Ground-state phase diagram of the 4-state Potts model on the ABC-stacked kagome lattice

The infinite ABC-stacked kagome lattice has sites (3,0,0), (1,1,0), (0,1,1), repeated with periods (2,0,1), (0,2,−1) and (−2,2,1), with metric R² = x² + xy + y² + 4z². Each site has one of 4 colours s, and H = Σ J δ(sᵢ, sⱼ), counting each pair once, with couplings labelled by symmetry class.

class | R² | example | pairs per site
1 | 3 | (3,0,0) to (1,1,0) | 2
2 | 5 | (1,1,0) to (0,1,1) | 2
3 | 8 | (−2,1,0) to (0,1,1) | 2

Bound the ground-state energy per site, E₀, for all real J₁, J₂ and J₃.

With spatial averages P = ⟨δ(sᵢ, sⱼ)⟩, the energy per site is E = 2J₁P₁ + 2J₂P₂ + 2J₃P₃. An inequality that holds in every state of a small cluster can be averaged over all the cluster's symmetry images. That makes it a linear constraint on these moments in any configuration, periodic or not. Below, a, b, c, … are the values on a cluster's sites, in order, and brackets give the classes of their pairs.

On the right triangle a (2,−1,0), b (1,1,0), c (0,1,1) [ab in class 1; bc in 2; ac in 3], weights 1, −1, 1 give ⟨Σ N²⟩ = 3 − 2P₁ − 2P₂ + 2P₃ ≥ 1, or L₁ = 1 − P₁ − P₂ + P₃ ≥ 0. Here N is the total weight of the sites of one colour, and 4 integers with a given sum have the least Σ N² when as equal as possible.
On the sites of L₁, weights −1, 1, 1 give ⟨Σ N²⟩ = 3 − 2P₁ + 2P₂ − 2P₃ ≥ 1, or L₂ = 1 − P₁ + P₂ − P₃ ≥ 0.
On the triangle a (1,1,0), b (0,1,1), c (1,2,1) [bc in 1; ab, ac in 2], weights −1, 1, 1 give ⟨Σ N²⟩ = 3 + 2P₁ − 4P₂ ≥ 1, or L₃ = 1 + P₁ − 2P₂ ≥ 0.
On the sites of L₁, weights 1, 1, −1 give ⟨Σ N²⟩ = 3 + 2P₁ − 2P₂ − 2P₃ ≥ 1, or L₄ = 1 + P₁ − P₂ − P₃ ≥ 0.
On a (1,−2,0), b (−1,−1,0), c (2,−1,0), d (−2,1,0), e (1,1,0), f (−1,2,0), g (1,−1,1), k (−1,0,1), l (0,1,1), with [ab] for δ(a, b), add these lines, whose means follow the arrows:
  2([ac] + [bd] + [ef]) + [ab] + [ce] + [df] + [gk] + [gl] + [kl] → 12P₁
  −2([ag] + [bk] + [cg] + [dk] + [el] + [fl]) → −12P₂
  −([ak] + [bg] + [cl] + [dl] + [eg] + [fk]) → −6P₃
Over 4⁹ states the least sum is −8, so L₅ = 4 + 6P₁ − 6P₂ − 3P₃ ≥ 0.

These, with the obvious P₁ ≥ 0, P₂ ≥ 0 and P₃ ≥ 0, enclose a polytope with 9 vertices. As E is linear, its least value at a vertex bounds E₀ from below.

vertex | k with Lₖ = 0 | P₁ | P₂ | P₃ | E
I | 1, 2, 3, 4 | 1 | 1 | 1 | 2J₁ + 2J₂ + 2J₃
II | 2, 4 | 0 | 0 | 1 | 2J₃
III | 1, 2 | 1 | 0 | 0 | 2J₁
IV | 3, 4, 5 | 1/3 | 2/3 | 2/3 | (2J₁ + 4J₂ + 4J₃)/3
V | 1, 3 | 1/3 | 2/3 | 0 | (2J₁ + 4J₂)/3
VI | 3 | 0 | 1/2 | 0 | J₂
VII | 4, 5 | 0 | 1/3 | 2/3 | (2J₂ + 4J₃)/3
VIII | 3, 5 | 0 | 1/2 | 1/3 | (3J₂ + 2J₃)/3
IX | – | 0 | 0 | 0 | 0

Periodic structures realize these:
I: colour 1 everywhere.
II: colour 1 at (1,0,2); colour 2 at (1,1,0); otherwise colour 3, with periods (2,0,1), (0,2,−1), (−2,2,1) (3-site cell).
III: colour 1 where z ≡ 0 mod 2; otherwise colour 2 (6-site cell).
IV: colour 1 where y ≡ 1 mod 4; otherwise colour 2 (6-site cell).
V: colour 1 where y + z ≡ 0 mod 2; otherwise colour 2 (6-site cell).
VI: colour 1 at (1,1,0), (1,2,1); colour 2 at (0,3,0), (1,1,3); otherwise colour 3, with periods (2,2,0), (−2,4,0), (0,2,2) (6-site cell).
VII: colour 1 where y ≡ 0, 2 mod 4; colour 2 for 1; otherwise colour 3 (6-site cell).
VIII: colour 1 where y + 4z ≡ 1, 5 mod 8; colour 2 for 0, 3, 6; otherwise colour 3 (12-site cell).
IX: colour 1 at (1,−2,0), (1,1,0), (3,−2,1), (−1,3,1), (2,3,1), (2,1,2); colour 2 at (−1,2,0), (1,−1,1), (1,2,1), (−1,1,2), (0,3,3), (0,1,4); colour 3 at (1,0,−1), (3,0,0), (0,3,0), (3,3,0), (0,1,1), (1,1,3); otherwise colour 4, with periods (4,0,2), (0,4,−2), (−4,4,2) (24-site cell).

As all 9 are realized, the bound is always exact. A realized vertex is a ground state wherever no adjacent vertex (in brackets) is lower, for example:
III: J₂ + J₃ ≥ 0 (I), J₃ ≥ J₁ (II), J₂ ≥ J₁ (V), J₁ ≤ 0 (IX).
IV: 2J₁ + J₂ + J₃ ≥ 0 (I), J₁ + J₂ ≤ 0 (VII), 2J₁ + J₂ + 2J₃ ≤ 0 (VIII).
V: 2J₁ + J₂ + 3J₃ ≥ 0 (I), J₁ ≥ J₂ (III), 2J₁ + J₂ ≤ 0 (VI).
VI: 2J₁ + J₂ ≥ 0 (V), J₃ ≥ 0 (VIII), J₂ ≤ 0 (IX).
VII: J₃ ≥ J₂ (II), J₁ + J₂ ≥ 0 (IV), J₂ ≥ 2J₃ (VIII).
VIII: 2J₁ + J₂ + 2J₃ ≥ 0 (IV), J₃ ≤ 0 (VI), 2J₃ ≥ J₂ (VII).
IX: J₃ ≥ 0 (II), J₁ ≥ 0 (III), J₂ ≥ 0 (VI).

The last table starts from the box in which each moment has its own range, and admits the Lₖ by cluster size. It counts the region's vertices and those that a structure realizes. The searches whose results were kept took 0.1 s, with candidate clusters and inequalities already listed.

inequalities | vertices | realized | relative volume
none | 8 | 4 | 2.33
up to 3 sites | 7 | 6 | 1.004
up to 9 sites | 9 | 9 | 1.000